Bazley's bounds for Hooke's atom

Two electrons in ℝ³ have H = ½(p₁² + p₂² + r₁² + r₂²) + V in oscillator units, with V = 8/r at distance r. In atomic units that is ω = 1/64. E is the third level with relative angular momentum 3 (a triplet) and an unexcited centre of mass.

Bounds are rounded outwards (lower ones down, upper ones up). Gaps and other percentages come from the printed numbers.

Write the state as f(r) times the free r³ exp(−r²/4). On f, H = 6 + K + V, and means ⟨…⟩ have the weight r⁸ exp(−r²/2). Here Krᵏ = k rᵏ − k(k + 7) rᵏ⁻², so Kr² = −18 + 2r² and Kr⁴ = −44r² + 4r⁴. ⟨Krᵏ⟩ = 0 and ⟨r⟩ = μ = (128/35)√(2/π) ≈ 2.917978 give ⟨r²⟩ = 9, ⟨r³⟩ = 10μ, ⟨r⁴⟩ = 99, ⟨r⁵⟩ = 120μ, ⟨r⁶⟩ = 1287, ⟨r⁷⟩ = 1680μ, ⟨r⁸⟩ = 19305 and ⟨r⁹⟩ = 26880μ.

K has eigenfunctions f₀ = 1, f₁ = 1 − (1/9)r² and f₂ = 1 − (2/9)r² + (1/99)r⁴, at 0, 2 and 4, and ⟨f₁²⟩ = ⟨1 − (2/9)r² + (1/81)r⁴⟩ = 1 − 2 + 11/9 = 2/9 and ⟨f₂²⟩ = ⟨1 − (4/9)r² + (62/891)r⁴ − (4/891)r⁶ + (1/9801)r⁸⟩ = 1 − 4 + 62/9 − 52/9 + 65/33 = 8/99. If P projects on the first n, Schwarz's inequality gives Bazley's V ≥ P(PV⁻¹P)⁻¹P. K plus this smaller operator is an n × n matrix with all other levels untouched, so its levels are lower bounds. V⁻¹ = r/8 needs
⟨f₀|r|f₀⟩ = ⟨r⟩ = μ
⟨f₀|r|f₁⟩ = ⟨r − (1/9)r³⟩ = μ − (10/9)μ = −(1/9)μ
⟨f₁|r|f₁⟩ = ⟨r − (2/9)r³ + (1/81)r⁵⟩ = μ − (20/9)μ + (40/27)μ = (7/27)μ
⟨f₀|r|f₂⟩ = ⟨r − (2/9)r³ + (1/99)r⁵⟩ = μ − (20/9)μ + (40/33)μ = −(1/99)μ
⟨f₁|r|f₂⟩ = ⟨r − (1/3)r³ + (31/891)r⁵ − (1/891)r⁷⟩ = μ − (10/3)μ + (1240/297)μ − (560/297)μ = −(13/297)μ
⟨f₂|r|f₂⟩ = ⟨r − (4/9)r³ + (62/891)r⁵ − (4/891)r⁷ + (1/9801)r⁹⟩ = μ − (40/9)μ + (2480/297)μ − (2240/297)μ + (8960/3267)μ = (347/3267)μ.
Normalized, V⁻¹ ≈ [[0.3647, −0.08597, −0.01296], [−0.08597, 0.4255, −0.1191], [−0.01296, −0.1191, 0.4794]], which is inverted before rounding.
For n = 3, inverting and adding K gives [[2.9044, 0.6543, 0.2411], [0.6543, 4.6731, 0.6820], [0.2411, 0.6820, 6.2618]], with third eigenvalue 6.573. Merging all its eigenvalues, 2.689, 4.578 and 6.573, with the untouched 6, 8, … leaves E − 6 ≥ 6.000.

Rayleigh–Ritz in the same functions gives upper bounds. Here are the bounds on E − 6, with gaps relative to V's shift of this level, about 2.49.
n | lower | upper | gap
3 | 6.000 | 7.032 | 41%
4 | 6.4832 | 6.4883 | 0.20%
8 | 6.48500 | 6.48547 | 0.019%
16 | 6.485303 | 6.485337 | 0.0014%
32 | 6.4853283 | 6.4853305 | 8.8×10⁻⁵%
The last step divides the gap by 0.0014/(8.8×10⁻⁵) ≈ 16 ≈ 2^4.0, and 88% of the rest is the lower bound's, measured from the middle of the final enclosure. Even functions miss the cusp f′(0)/f(0) = 1. Inner projections and Rayleigh–Ritz on 8 powers of r, odd ones included (30 ms), give 6.48533023289 ≤ E − 6 ≤ 6.48533023342. Altogether 12.48533023289 ≤ E ≤ 12.48533023342.